Limits on short-range order in an alloy on the hcp lattice

The infinite hcp lattice consists of the integer points (x, y, z) with x − y ≡ 0 mod 3 for even z and x − y ≡ 1 mod 3 for odd z, with metric R² = x² + xy + y² + 2z². A fraction θ of the sites hold solute atoms (n = 1), and the rest host atoms (n = 0). Each symmetry class of pairs has a mean P = ⟨nᵢnⱼ⟩ and a Warren–Cowley parameter α = (P − θ²)/(θ − θ²).

class | R² | example | pairs per site
1 | 3 | (0,0,0) to (1,1,0), Δz = 0 | 3
1′ | 3 | (0,0,0) to (1,0,1), Δz = ±1 | 3
2 | 6 | (0,0,0) to (0,2,1) | 3

Bound α₂ from both sides, over all arrangements with (θ, α₁, α₁′) = (2/5, 0.75, 0.1), (1/6, 0.8, 0.8), (1/3, −0.5, 0), (1/2, 0, −0.5), (2/5, −0.2, 0.2), (1/2, −0.05, 0.25), (1/4, −0.1, −0.15), (2/5, −0.15, −0.2) or (1/6, −0.1, −0.15).

An inequality that holds in every state of a small cluster can be averaged over all the cluster's symmetry images. That makes it a linear constraint on the moments (θ, P₁, P₁′, P₂) in any configuration, periodic or not. Below, a, b, c, … are the values on a cluster's sites, in order, and brackets give the classes of their pairs. Coexisting domains of periodic structures attain any weighted mean of their moments.

For (2/5, 0.75, 0.1), P = (4 + 6α)/25.
On the equilateral triangle a (0,0,0), b (1,1,0), c (−1,2,0) [all pairs in class 1], the integer N = a+b+c has ⟨N⟩ = 3θ and ⟨N²⟩ = 3θ + 6P₁, so (N−1)(N−2) ≥ 0 gives L₁ = 1 − 3θ + 3P₁ ≥ 0.
P₁ = (3θ + L₁ − 1)/3 ≥ 1/15, so α₁ ≥ −7/18. Let I be solute atoms only where x + y ≡ 0 mod 3 (6-site cell, space group Cmcm), with moments (1/3, 0, 1/9, 1/9). Let II be host atoms only where y ≡ 0 mod 3 (6-site cell, space group Cmcm), with moments (2/3, 1/3, 4/9, 4/9). The mixture (4/5) I + (1/5) II attains it.
On (0,0,0), (1,1,0) [in class 1], L₂ = ⟨a(1−b)⟩ = θ − P₁ ≥ 0.
P₁ = θ − L₂ ≤ 2/5, so α₁ ≤ 1. Let III be the pure host, with moments (0, 0, 0, 0). Let IV be the pure solute, with moments (1, 1, 1, 1). The mixture (3/5) III + (2/5) IV attains it.

Now fix α₁ = 0.75, so that P₁ = 17/50.
Trivially P₁′ ≥ 0, so α₁′ ≥ −2/3. Let V be solute atoms only where 2x − 5y ≡ 0, 3, 11, 14, 15, 23 mod 24 (16-site cell, space group Cmcm), with moments (3/8, 1/6, 0, 1/6). Let VI be solute atoms only where z ≡ 0 mod 2 (2-site cell, space group P-6m2), with moments (1/2, 1/2, 0, 0). The mixture (16/125) III + (36/125) V + (73/125) VI attains it.
On the equilateral triangle a (0,0,0), b (1,1,0), c (1,0,1) [ab in class 1; ac, bc in 1′], (a+b−c)(a+b−c−1) ≥ 0 gives L₃ = θ + P₁ − 2P₁′ ≥ 0.
P₁′ = (θ + P₁ − L₃)/2 ≤ 37/100, so α₁′ ≤ 7/8. Let VII be solute atoms only where x + y + z ≡ 0 mod 2 (4-site cell, space group Pmmn), with moments (1/2, 1/6, 1/3, 0). The mixture (51/100) III + (9/50) VII + (31/100) IV attains it.

Now fix α₁′ = 0.1, so that P₁ = 17/50 and P₁′ = 23/125.
On (0,0,0), (1,1,0), (0,2,1) [ab in 1; bc in 1′; ac in 2], (a−b+c)(a−b+c−1) ≥ 0 gives L₄ = θ − P₁ − P₁′ + P₂ ≥ 0.
P₂ = P₁ + P₁′ + L₄ − θ ≥ 31/250, so α₂ ≥ −3/20. The mixture (81/250) III + (9/50) VII + (93/250) VI + (31/250) IV attains it.
On the sites of L₄, (b+c−a)(b+c−a−1) ≥ 0 gives L₅ = θ − P₁ + P₁′ − P₂ ≥ 0.
P₂ = θ − P₁ + P₁′ − L₅ ≤ 61/250, so α₂ ≤ 7/20. Let VIII be solute atoms only where x + y ≡ 0 mod 2 (4-site cell, B19 order), with moments (1/2, 1/6, 1/6, 1/2). The mixture (177/500) III + (9/50) VIII + (39/125) VI + (77/500) IV attains it. These bounds on α₂ span 30% of a lone pair's range, −2/3 to 1.

For (1/6, 0.8, 0.8), P = (1 + 5α)/36, so P₁ = 5/36 and P₁′ = 5/36.
P₂ = P₁ + P₁′ + L₄ − θ ≥ 1/9, so α₂ ≥ 3/5. The mixture (7/9) III + (1/12) VII + (1/36) VI + (1/9) IV attains it.
P₂ = θ − P₁ + P₁′ − L₅ ≤ 1/6, so α₂ ≤ 1. The mixture (19/24) III + (1/12) VIII + (1/8) IV attains it. These bounds on α₂ span 33% of a lone pair's range, −1/5 to 1. They rule out α₂ = 0.

For (1/3, −0.5, 0), P = (1 + 2α)/9, so P₁ = 0 and P₁′ = 1/9.
On the tetrahedron a (0,0,0), b (1,1,0), c (−1,2,0), d (1,0,1) [ab, ac, bc in 1; ad, bd in 1′; cd in 2], N = a+b+c+d has ⟨N⟩ = 4θ and ⟨N²⟩ = 4θ + 6P₁ + 4P₁′ + 2P₂, so (N−1)(N−2) ≥ 0 gives L₆ = 1 − 4θ + 3P₁ + 2P₁′ + P₂ ≥ 0.
P₂ = 4θ + L₆ − 1 − 3P₁ − 2P₁′ ≥ 1/9, so α₂ ≥ 0. Pure I attains it.
On the sites of L₆, N = a+b+c−d has ⟨N⟩ = 2θ and ⟨N²⟩ = 4θ + 6P₁ − 4P₁′ − 2P₂, so N(N−1) ≥ 0 gives L₇ = θ + 3P₁ − 2P₁′ − P₂ ≥ 0.
P₂ = θ + 3P₁ − 2P₁′ − L₇ ≤ 1/9, so α₂ ≤ 0. Pure I attains it. That forces α₂ = 0.

For (1/2, 0, −0.5), P = (1 + α)/4, so P₁ = 1/4 and P₁′ = 1/8.
On a (0,0,0), b (1,1,0), c (−1,2,0), d (1,0,1), e (0,2,1) [ab, ac, bc, de in 1; ad, bd, be, ce in 1′; ae, cd in 2], N = a+b+c+d+e has ⟨N⟩ = 5θ and ⟨N²⟩ = 5θ + 8P₁ + 8P₁′ + 4P₂, so (N−2)(N−3) ≥ 0 gives L₈ = 3 − 10θ + 4P₁ + 4P₁′ + 2P₂ ≥ 0.
P₂ = (10θ + L₈ − 3 − 4P₁ − 4P₁′)/2 ≥ 1/4, so α₂ ≥ 0. Let IX be solute atoms only where y + 2z ≡ 0, 1 mod 4 (8-site cell, space group Pnma), with moments (1/2, 1/6, 1/6, 1/3). The mixture (3/4) IX + (1/4) VI attains it.
P₂ = θ − P₁ + P₁′ − L₅ ≤ 3/8, so α₂ ≤ 1/2. The mixture (3/4) VIII + (1/4) VI attains it. These bounds on α₂ span 25% of a lone pair's range, −1 to 1.

For (2/5, −0.2, 0.2), P = (4 + 6α)/25, so P₁ = 14/125 and P₁′ = 26/125.
Trivially P₂ ≥ 0, so α₂ ≥ −2/3. Let X be solute atoms only where x + y + 3z ≡ 0, 2 mod 6 (12-site cell, space group Pmmn), with moments (1/3, 1/18, 1/9, 0). The mixture (1/25) III + (12/25) X + (58/125) VII + (2/125) VI attains it.
On the sites of L₈, N = a+b+c−d−e has ⟨N⟩ = θ and ⟨N²⟩ = 5θ + 8P₁ − 8P₁′ − 4P₂, so N(N−1) ≥ 0 gives L₉ = θ + 2P₁ − 2P₁′ − P₂ ≥ 0.
P₂ = θ + 2P₁ − 2P₁′ − L₉ ≤ 26/125, so α₂ ≤ 1/5. The mixture (3/125) III + (108/125) I + (14/125) IV attains it. These bounds on α₂ span 52% of a lone pair's range, −2/3 to 1.

For (1/2, −0.05, 0.25), P = (1 + α)/4, so P₁ = 19/80 and P₁′ = 5/16.
P₂ = P₁ + P₁′ + L₄ − θ ≥ 1/20, so α₂ ≥ −4/5. The mixture (1/20) III + (63/80) VII + (9/80) VI + (1/20) IV attains it.
P₂ = θ + 2P₁ − 2P₁′ − L₉ ≤ 7/20, so α₂ ≤ 2/5. The mixture (21/32) I + (9/80) VIII + (3/160) II + (17/80) IV attains it. These bounds on α₂ span 60% of a lone pair's range, −1 to 1.

For (1/4, −0.1, −0.15), P = (1 + 3α)/16, so P₁ = 7/160 and P₁′ = 11/320.
On the regular octahedron a (0,0,0), b (1,1,0), c (−1,2,0), d (1,0,1), e (−1,1,1), f (0,2,1) [ab, ac, bc, de, df, ef in 1; ad, ae, bd, bf, ce, cf in 1′; af, be, cd in 2], N = a+b+c+d+e+f has ⟨N⟩ = 6θ and ⟨N²⟩ = 6θ + 12P₁ + 12P₁′ + 6P₂, so (N−1)(N−2) ≥ 0 gives L₁₀ = 1 − 6θ + 6P₁ + 6P₁′ + 3P₂ ≥ 0.
P₂ = (6θ + L₁₀ − 1 − 6P₁ − 6P₁′)/3 ≥ 1/96, so α₂ ≥ −5/18. Let XI be solute atoms only where 2x + 3z ≡ 0 mod 6 (6-site cell, space group P-62m), with moments (1/6, 0, 0, 0). Let XII be solute atoms only where x − y ≡ 0, 4 mod 9 (6-site cell, space group Cmcm), with moments (1/3, 1/9, 0, 1/9). Let XIII be solute atoms only where 2x + 3z ≡ 1, 3 mod 6 (6-site cell, space group P-62m), with moments (1/3, 1/6, 0, 0). The mixture (1/2) XI + (99/320) X + (3/32) XII + (31/320) XIII attains it.
P₂ = θ − P₁ + P₁′ − L₅ ≤ 77/320, so α₂ ≤ 19/20. Let XIV be solute atoms only at (0,0,0), (0,2,1), with periods (0,0,2), (2,2,0), (−2,4,0) (8-site cell, D0₁₉ order), with moments (1/4, 0, 0, 1/4). The mixture (9/40) III + (11/20) XIV + (33/160) VIII + (3/160) VI attains it. These bounds on α₂ span 92% of a lone pair's range, −1/3 to 1.

For (2/5, −0.15, −0.2), P = (4 + 6α)/25, so P₁ = 31/250 and P₁′ = 14/125.
On the sites of L₁₀, N = a+b+c+d+e+f has ⟨N⟩ = 6θ and ⟨N²⟩ = 6θ + 12P₁ + 12P₁′ + 6P₂, so (N−2)(N−3) ≥ 0 gives L₁₁ = 1 − 4θ + 2P₁ + 2P₁′ + P₂ ≥ 0.
P₂ = 4θ + L₁₁ − 1 − 2P₁ − 2P₁′ ≥ 16/125, so α₂ ≥ −2/15. The mixture (61/125) X + (14/125) XII + (26/75) IX + (4/75) VI attains it.
P₂ = θ − P₁ + P₁′ − L₅ ≤ 97/250, so α₂ ≤ 19/20. The mixture (12/125) III + (26/125) XIV + (84/125) VIII + (3/125) VI attains it. These bounds on α₂ span 65% of a lone pair's range, −2/3 to 1.

For (1/6, −0.1, −0.15), P = (1 + 5α)/36, so P₁ = 1/72 and P₁′ = 1/144.
Trivially P₂ ≥ 0, so α₂ ≥ −1/5. The mixture (5/48) III + (13/16) XI + (1/16) X + (1/48) VI attains it.
P₂ = θ − P₁ + P₁′ − L₅ ≤ 23/144, so α₂ ≤ 19/20. The mixture (7/18) III + (5/9) XIV + (1/24) VIII + (1/72) VI attains it. These bounds on α₂ span 96% of a lone pair's range, −1/5 to 1.

The searches whose results were kept took 0.1 s, with candidate clusters and inequalities already listed.